Sturmian bounds for H₈⁷⁺ as a piece of the simple cubic lattice

Nuclei 1–8, each of charge 1, are fixed at (0,0,1), (0,1,0), (0,1,1), (0,2,1), (1,1,1), (1,2,1), (1,2,2) and (2,2,1), in units of 0.8. An electron in ℝ³, at distances r₁, …, r₈ from them, has H = −½Δ − 1/r₁ − … − 1/r₈ in atomic units. We enclose its ground energy E.

Bounds are rounded outwards (lower ones down, upper ones up), and the ratios Mv/v up for E's lower bound and down for its upper one. Gaps and percentages of −E come from the printed bounds.

The point group C₂ makes the sites within {1,8}, {2,7} and {3,6} equivalent. The table gives the distances Rᵢⱼ, the potential of the other charges Zⱼ, and ⟨H⟩ (rounded up) in each nucleus's own 1s orbital. Distances, overlaps and matrices are shown rounded, but used unrounded.
site | to 1 | to 2 | to 3 | to 4 | to 5 | to 6 | to 7 | to 8 | Σ Zⱼ/Rᵢⱼ | 1s energy
1 | 0 | 1.13 | 0.8 | 1.6 | 1.13 | 1.79 | 1.96 | 2.26 | 5.15 | −4.65
2 | 1.13 | 0 | 0.8 | 1.13 | 1.13 | 1.39 | 1.96 | 1.96 | 5.64 | −4.93
3 | 0.8 | 0.8 | 0 | 0.8 | 0.8 | 1.13 | 1.39 | 1.79 | 7.16 | −5.50
4 | 1.6 | 1.13 | 0.8 | 0 | 1.13 | 0.8 | 1.13 | 1.6 | 6.40 | −5.27
5 | 1.13 | 1.13 | 0.8 | 1.13 | 0 | 0.8 | 1.13 | 1.13 | 6.92 | −5.53
Site 5 gives E ≤ −5.53, and merging all 8 units of charge gives E ≥ −32.

In the inner product of −½Δ + k²/2, k/rᵢ = Σₙ Pᵢₙ/n, where Pᵢₙ projects on the n² Sturmians of shell n about site i (hydrogen orbitals, all with exponent k). So H ≥ −k²/2 exactly when K = Σ ZᵢPᵢₙ/n is at most k (Birman–Schwinger). Past shell N, replacing 1/n by 1/(N+1) raises K and gives a lower bound on E, while replacing it by 0 gives an upper bound. As Σₙ Pᵢₙ = 1, either leaves a finite matrix.

For N = 1, K ≤ 4 + ½Σ ZᵢPᵢ₁, and that sum's nonzero eigenvalues are those of Mᵢⱼ = S(Rᵢⱼ)Zⱼ, with the overlap S(R) = (1+kR)e^(−kR). For a positive v, the top one lies between the least and greatest (Mv)ᵢ/vᵢ (Collatz–Wielandt). At k = 4.7, S(0.8) = 0.111, S(1.13) = 0.031, S(1.39) = 0.011, S(1.6) = 0.0046, S(1.79) = 0.0021, S(1.96) = 0.0010 and the rest are under 0.0005. Here are M, with its columns summed over equivalent sites, and a v:
M | 1,8 | 2,7 | 3,6 | 4 | 5 | v | Mv/v
1 | 1.000 | 0.032 | 0.113 | 0.005 | 0.031 | 2 | 1.328
2 | 0.032 | 1.001 | 0.122 | 0.031 | 0.031 | 2 | 1.386
3 | 0.113 | 0.122 | 1.031 | 0.111 | 0.111 | 4 | 1.343
4 | 0.009 | 0.062 | 0.222 | 1 | 0.031 | 3 | 1.385
5 | 0.062 | 0.062 | 0.222 | 0.031 | 1 | 4 | 1.307
So K ≤ 4 + 1.386/2 ≤ 4.7, and E ≥ −11.045.
For the upper bound, K ≥ Σ ZᵢPᵢ₁. At k = 2.55, S(0.8) = 0.395, S(1.13) = 0.217, S(1.39) = 0.132, S(1.6) = 0.086, S(1.79) = 0.058, S(1.96) = 0.041 and S(2.26) = 0.021. Here are M, with its columns summed over equivalent sites, and a v:
M | 1,8 | 2,7 | 3,6 | 4 | 5 | v | Mv/v
1 | 1.021 | 0.258 | 0.453 | 0.086 | 0.217 | 6 | 2.567
2 | 0.258 | 1.041 | 0.528 | 0.217 | 0.217 | 7 | 2.604
3 | 0.453 | 0.528 | 1.217 | 0.395 | 0.395 | 10 | 2.609
4 | 0.172 | 0.434 | 0.791 | 1 | 0.217 | 9 | 2.571
5 | 0.434 | 0.434 | 0.791 | 0.217 | 1 | 10 | 2.550
So K reaches 2.550 ≥ 2.55, and E ≤ −3.25125.

More shells, with k tuned, give these bounds in interval arithmetic. Only functions invariant under C₂ are needed, as the ground state is positive.
N | functions | tail 8/(N+1) | lower | upper | gap/(−E) | time
1 | 5 | 4 | −11.0 | −3.2 | 104% | 30 ms
2 | 21 | 8/3 | −8.00 | −5.43 | 34% | 30 ms
3 | 58 | 2 | −7.58 | −6.77 | 11% | 30 ms
4 | 122 | 8/5 | −7.51 | −7.30 | 2.8% | 50 ms
6 | 367 | 8/7 | −7.481 | −7.451 | 0.40% | 0.1 s
8 | 820 | 8/9 | −7.476 | −7.463 | 0.17% | 0.5 s
10 | 1545 | 8/11 | −7.4733 | −7.4668 | 0.087% | 2.5 s
From N = 6 to 10 the gap falls like N^−3.0. The upper bound passes site 5's −5.53 by N = 3. An uncertified Ritz calculation in 380 Gaussians gives −7.4708.

A cut only misprices the weight beyond it. Here, uncertified, are the N = 10 trial state's weights ⟨Pᵢₙ⟩ in percent, the Gaussians' ⟨1/rᵢ⟩ = −∂E/∂Zᵢ, and the same derivative of the N = 2 lower bound.
site | n=1 | 2 | 3 | 4 | 5 | n>5 | ⟨1/rᵢ⟩ | at N=2
1 | 4.3 | 18.4 | 34.9 | 28.0 | 10.0 | 4.4 | 0.842 | 1.11
2 | 8.8 | 28.8 | 38.4 | 18.3 | 3.7 | 2.0 | 1.01 | 1.23
3 | 30.0 | 41.6 | 21.9 | 4.9 | 0.8 | 0.8 | 1.44 | 1.69
4 | 20.7 | 42.8 | 30.2 | 4.9 | 0.7 | 0.7 | 1.30 | 1.50
5 | 30.7 | 45.9 | 20.8 | 1.5 | 0.6 | 0.5 | 1.48 | 1.63
So ⟨−½Δ⟩ ≈ −7.471 + 2×0.842 + 2×1.01 + 2×1.44 + 1.30 + 1.48 ≈ 1.9. Cutting only some sites from 8 shells to 2 drops the lower bound from −7.476 to −7.713 for {1,8} (3.2% of −E), −7.603 for {2,7} (1.7%), −7.514 for {3,6} (0.51%), −7.494 for {4} (0.24%) and −7.485 for {5} (0.12%).

Changing the charge of {2,7}, at N = 8:
charge | E
0.25 | [−6.0018, −5.9922]
0.5 | [−6.4849, −6.4749]
0.75 | [−6.976, −6.965]
1 | [−7.476, −7.463]
1.25 | [−7.985, −7.971]
1.5 | [−8.507, −8.489]
E is concave in it, with slope −2⟨1/r₂⟩. So the chords from 1 to 0.5 and 1.25 prove 0.97 ≤ ⟨1/r₂⟩ ≤ 1.05.